Three particles of charge −1 and two of charge 3 in a parabolic dot, at coupling 0.1

In the 3D continuum and in oscillator units, H = Σ (pᵢ² + rᵢ²)/2 + 0.1Σ qᵢqⱼ/rᵢⱼ, with each pair counted once, q = −1 for three particles and q = 3 for two, and no exchange symmetry imposed. Bound the lowest energy E.

Final and intermediate bounds are rounded outwards (lower ones down, upper ones up). Gaps come from the printed numbers.

1. Hall and Post's identity. Σ pᵢ² = ((Σ pᵢ)² + Σ (pᵢ − pⱼ)²)/5, and the same holds for positions. A pair has r = rᵢⱼ, −i∇ = (pᵢ − pⱼ)/2 and g = (5/2)qᵢqⱼ times the coupling. H is the centre of mass, at 3/2, plus 2/5 of a sum over pairs of h = −∇² + r²/4 + g/r, with g = 0.25 for three −− pairs, 2.25 for one ++ pair and −0.75 for six +− pairs. Replacing each h by its lowest level bounds E from below. That is an s level, so only s levels count here. At g = 0 the first two are 3/2 and 7/2. In the first, ⟨1/r⟩ = √(2/π), which is between 0.79788 and 0.79789, ⟨r⟩ is twice that, and 1/r has the variance 1 − 2/π < 0.3634.

2. Shared kinetic energy and Bazley. An attraction can take a share t of the kinetic energy, which makes a hydrogen atom at −g²/(4t) and leaves an oscillator scaled by √(1 − t). By Cauchy–Schwarz, a repulsion lifts the lowest level by at least g/⟨r⟩, up to the next s level (Bazley).
g = 0.25: h ≥ 1.5 + min(0.25/(2·0.79789), 2) ≥ 1.65666
g = 2.25: h ≥ 1.5 + min(2.25/(2·0.79789), 2) ≥ 2.90996
g = −0.75: h ≥ 1.5·√0.6 − 0.75²/(4·0.4) ≥ 0.81033
So E ≥ 3/2 + 1.2·1.65666 + 0.4·2.90996 + 2.4·0.81033 ≥ 6.5967.

3. Temple's inequality. In the ground state at g = 0, h has the mean 3/2 + g√(2/π) and the variance g²(1 − 2/π). If the mean is below the second s level, the lowest is at least mean − variance/(second − mean). A repulsion only raises levels, and for an attraction, Weyl's inequality bounds the second s level by the oscillator's second plus the atom's first.
g = 0.25: the second s level is at least 3.5, and the mean is between 1.69947 and 1.69948, so h ≥ 1.69947 − 0.3634·0.25²/(3.5 − 1.69948) ≥ 1.68685.
g = 2.25: the second s level is at least 3.5, and the mean is between 3.29524 and 3.29525, so h ≥ 3.29524 − 0.3634·2.25²/(3.5 − 3.29525) ≥ −5.68993, and step 2's value stays.
g = −0.75: the second s level is at least 3.5·√0.74 − 0.75²/(4·0.26) ≥ 2.469, and the mean is between 0.90158 and 0.90159, so h ≥ 0.90158 − 0.3634·0.75²/(2.469 − 0.90159) ≥ 0.77116, and step 2's value stays.
So E ≥ 3/2 + 1.2·1.68685 + 0.4·2.90996 + 2.4·0.81033 ≥ 6.6329.

4. A squeezed Gaussian. Any state's mean energy bounds E from above. Take the ground state without charges, and multiply the variance of each relative (Jacobi) mode by some u, which makes its energy 0.75(u + 1/u). A pair whose variance is multiplied by s has ⟨1/r⟩ = √(2/π)/√s. A like pair has its group's factor. The variance of a +− pair comes from each particle's offset from its group's centre, with the share (n − 1)/(2n) for a group of n, and the rest from the centres' separation. Take u = 0.96 for the two modes within the negative charges, 1.1 for the mode within the positive charges and 0.83 for the motion of one sign against the other. A +− pair's variance is then multiplied by (1/3)·0.96 + (1/4)·1.1 + (5/12)·0.83 = 1129/1200.
The relative oscillators give 0.75·(2·(0.96 + 1/0.96) + 1.1 + 1/1.1 + 0.83 + 1/0.83) ≤ 6.03544, and the charges 0.1·√(2/π)·(3/√0.96 + 9/√1.1 − 18/√(1129/1200)) ≤ −0.55168. So E ≤ 3/2 + 6.03544 − 0.55168 ≤ 6.9838.

Result: 6.6329 ≤ E ≤ 6.9838. Relative to the attraction in the free ground state, 6·0.3·√(2/π) ≈ 1.44, the gaps are 26.9% (shared kinetic energy and Bazley) and 24.4% (Temple). So the charges lower the energy from 15/2.

Second case. H = Σ (pᵢ² + rᵢ²)/2 + 0.13Σ qᵢqⱼ/rᵢⱼ, with each pair counted once, q = −1 for three particles and q = 3 for two, and no exchange symmetry imposed.

1. Hall and Post's identity. H is the centre of mass, at 3/2, plus 2/5 of a sum over pairs of h = −∇² + r²/4 + g/r, with g = 0.325 for three −− pairs, 2.925 for one ++ pair and −0.975 for six +− pairs.

2. Shared kinetic energy and Bazley.
g = 0.325: h ≥ 1.5 + min(0.325/(2·0.79789), 2) ≥ 1.7036
g = 2.925: h ≥ 1.5 + min(2.925/(2·0.79789), 2) ≥ 3.3329
g = −0.975: h ≥ 1.5·√0.5 − 0.975²/(4·0.5) ≥ 0.5853
So E ≥ 3/2 + 1.2·1.7036 + 0.4·3.3329 + 2.4·0.5853 ≥ 6.282.

3. Temple's inequality.
g = 0.325: the second s level is at least 3.5, and the mean is between 1.7593 and 1.7594, so h ≥ 1.7593 − 0.3634·0.325²/(3.5 − 1.7594) ≥ 1.7372.
g = 2.925: the second s level is at least 3.5, and the mean is between 3.8338 and 3.8339, which is too weak for Temple's inequality, so step 2's value stays.
g = −0.975: the second s level is at least 3.5·√0.67 − 0.975²/(4·0.33) ≥ 2.144, and the mean is between 0.7220 and 0.7221, so h ≥ 0.7220 − 0.3634·0.975²/(2.144 − 0.7221) ≥ 0.4790, and step 2's value stays.
So E ≥ 3/2 + 1.2·1.7372 + 0.4·3.3329 + 2.4·0.5853 ≥ 6.322.

4. A squeezed Gaussian. Take u = 0.94 for the two modes within the negative charges, 1.1 for the mode within the positive charges and 0.8 for the motion of one sign against the other. A +− pair's variance is then multiplied by (1/3)·0.94 + (1/4)·1.1 + (5/12)·0.8 = 553/600.
The relative oscillators give 0.75·(2·(0.94 + 1/0.94) + 1.1 + 1/1.1 + 0.8 + 1/0.8) ≤ 6.0501, and the charges 0.13·√(2/π)·(3/√0.94 + 9/√1.1 − 18/√(553/600)) ≤ −0.7337. So E ≤ 3/2 + 6.0501 − 0.7337 ≤ 6.817.

Result: 6.322 ≤ E ≤ 6.817. Relative to the attraction in the free ground state, 6·0.39·√(2/π) ≈ 1.87, the gaps are 28.6% (shared kinetic energy and Bazley) and 26.5% (Temple). So the charges lower the energy from 15/2.

Third case. H = Σ (pᵢ² + rᵢ²)/2 + 0.19Σ qᵢqⱼ/rᵢⱼ, with each pair counted once, q = −1 for three particles and q = 3 for two, and no exchange symmetry imposed.

1. Hall and Post's identity. H is the centre of mass, at 3/2, plus 2/5 of a sum over pairs of h = −∇² + r²/4 + g/r, with g = 0.475 for three −− pairs, 4.275 for one ++ pair and −1.425 for six +− pairs.

2. Shared kinetic energy and Bazley.
g = 0.475: h ≥ 1.5 + min(0.475/(2·0.79789), 2) ≥ 1.7976
g = 4.275: h ≥ 1.5 + min(4.275/(2·0.79789), 2) = 3.5
g = −1.425: h ≥ 1.5·√0.4 − 1.425²/(4·0.6) ≥ 0.1025
So E ≥ 3/2 + 1.2·1.7976 + 0.4·3.5 + 2.4·0.1025 ≥ 5.303.

3. Temple's inequality.
g = 0.475: the second s level is at least 3.5, and the mean is between 1.8789 and 1.8790, so h ≥ 1.8789 − 0.3634·0.475²/(3.5 − 1.8790) ≥ 1.8283.
g = 4.275: the second s level is at least 3.5, and the mean is between 4.9109 and 4.9110, which is too weak for Temple's inequality, so step 2's value stays.
g = −1.425: the second s level is at least 3.5·√0.54 − 1.425²/(4·0.46) ≥ 1.468, and the mean is between 0.3630 and 0.3631, so h ≥ 0.3630 − 0.3634·1.425²/(1.468 − 0.3631) ≥ −0.3049, and step 2's value stays.
So E ≥ 3/2 + 1.2·1.8283 + 0.4·3.5 + 2.4·0.1025 ≥ 5.339.

4. A squeezed Gaussian. Take u = 0.9 for the two modes within the negative charges, 1.1 for the mode within the positive charges and 0.7 for the motion of one sign against the other. A +− pair's variance is then multiplied by (1/3)·0.9 + (1/4)·1.1 + (5/12)·0.7 = 13/15.
The relative oscillators give 0.75·(2·(0.9 + 1/0.9) + 1.1 + 1/1.1 + 0.7 + 1/0.7) ≤ 6.1200, and the charges 0.19·√(2/π)·(3/√0.9 + 9/√1.1 − 18/√(13/15)) ≤ −1.1508. So E ≤ 3/2 + 6.1200 − 1.1508 ≤ 6.470.

Result: 5.339 ≤ E ≤ 6.470. Relative to the attraction in the free ground state, 6·0.57·√(2/π) ≈ 2.73, the gaps are 42.7% (shared kinetic energy and Bazley) and 41.4% (Temple). So the charges lower the energy from 15/2.